A Delsarte–Yudin test of the axes through an extended cyclic code of length 5 and dimension 3 over GF(5) as a ground state of exp(−2r²) on ℝP¹⁹

N = 125 undirected axes in ℝ²⁰ act as classical particles. Two at an angle θ have the distance r = sin θ. The energy E sums exp(−2r²) over all 7750 pairs, and E₀ is its minimum. The candidate is the axes through the sequences of length 4 over GF(5) that obey the linear recurrence with characteristic polynomial z³ + 4z² + z + 4, each followed by its sum, with each symbol replaced by a vertex of a regular simplex in ℝ⁴ centred at 0 and the whole vector normalized.

Bounds are rounded outwards (lower ones down, upper ones up). Unlike other decimals, differences from a bound (also as percentages) use its printed value.

Words that differ in w places have the inner product 1 − (1/4)w. The code is linear, and listing it gives each word's partners as 8 at w = 2, 16 at w = 3, 64 at w = 4, 36 at w = 5. For axes these inner products are squared.

With t = cos²θ, a pair has f(t) = exp(2t − 2). The zonal polynomials of ℝP¹⁹ are P₁ = (20t − 1)/19, P₂ = (176t² − 44t + 1)/133, P₃ = (5824t³ − 3120t² + 360t − 5)/3059, P₄ = (6656t⁴ − 5824t³ + 1456t² − 104t + 1)/2185, … Decimals are calculated from unrounded values, and then rounded.
t | partners n | f | P₁ | P₂ | P₃ | P₄
0 | 64 | 0.1353353 | −1/19 | 1/133 | −5/3059 | 1/2185
1/16 | 52 | 0.153355 | 1/76 | −17/2128 | 431/195776 | −29/55936
1/4 | 8 | 0.2231302 | 4/19 | 1/133 | −1/161 | 1/2185
So E/N = ½ Σ n f = 9.21048. The candidate's structure factors S_k = 1 + Σ n P_k are S₁ = 0, S₂ = 599/532, S₃ = 46995/48944, S₄ = 70339/69920, so it's a 1-design. Any configuration's S_k are sums of squares, and for h = Σ c_k P_k,
2E/N = 125c₀ − h(1) + Σ n (f − h) + Σ_(k≥1) c_k S_k.
A bound needs h ≤ f and c₁, c₂, … ≥ 0.

Interpolating f at its own 0, 1/16, 1/16, 1/4, 1/4 gives Newton coefficients 0.1353353, 0.2883149, 0.2943199, 0.2184414, 0.1162744, and h = 0.1510095 + 0.336147 P₁ + 0.2976137 P₂ + 0.1452703 P₃ + 0.03817002 P₄. It proves E₀/N ≥ 8.9539, and misses the candidate by (c₂S₂ + c₃S₃ + c₄S₄)/2 ≈ 0.26.

With S₁ = 0 the 124 partners have the mean t = 21/496, so Jensen's inequality suggests a tangent nearby. At t = 1/20, f = 0.1495686 and f′ = 0.2991372, so the tangent is h = 0.1495686 + 0.2841804 P₁. The slack f − h = (t − 1/20)² f⁽²⁾(ξ)/2 is nonnegative, like every derivative of f. Hence E₀/N ≥ (125c₀ − h(1))/2 ≈ (125 × 0.1495686 − 0.433749)/2, and
9.1311 ≤ E₀/N ≤ 9.2105.

These bounds differ by 0.0794, which is 52% of the 0.152 saved over random positions. Of the slack, 29.2% comes from t = 0, 1.5% from t = 1/16 and 69.3% from t = 1/4. The candidate is not a ground state: numerical descent reaches a verified E/N ≤ 9.1416, which is below the candidate's E/N by 0.0689, or 87% of the gap. So 9.1311 ≤ E₀/N ≤ 9.1416.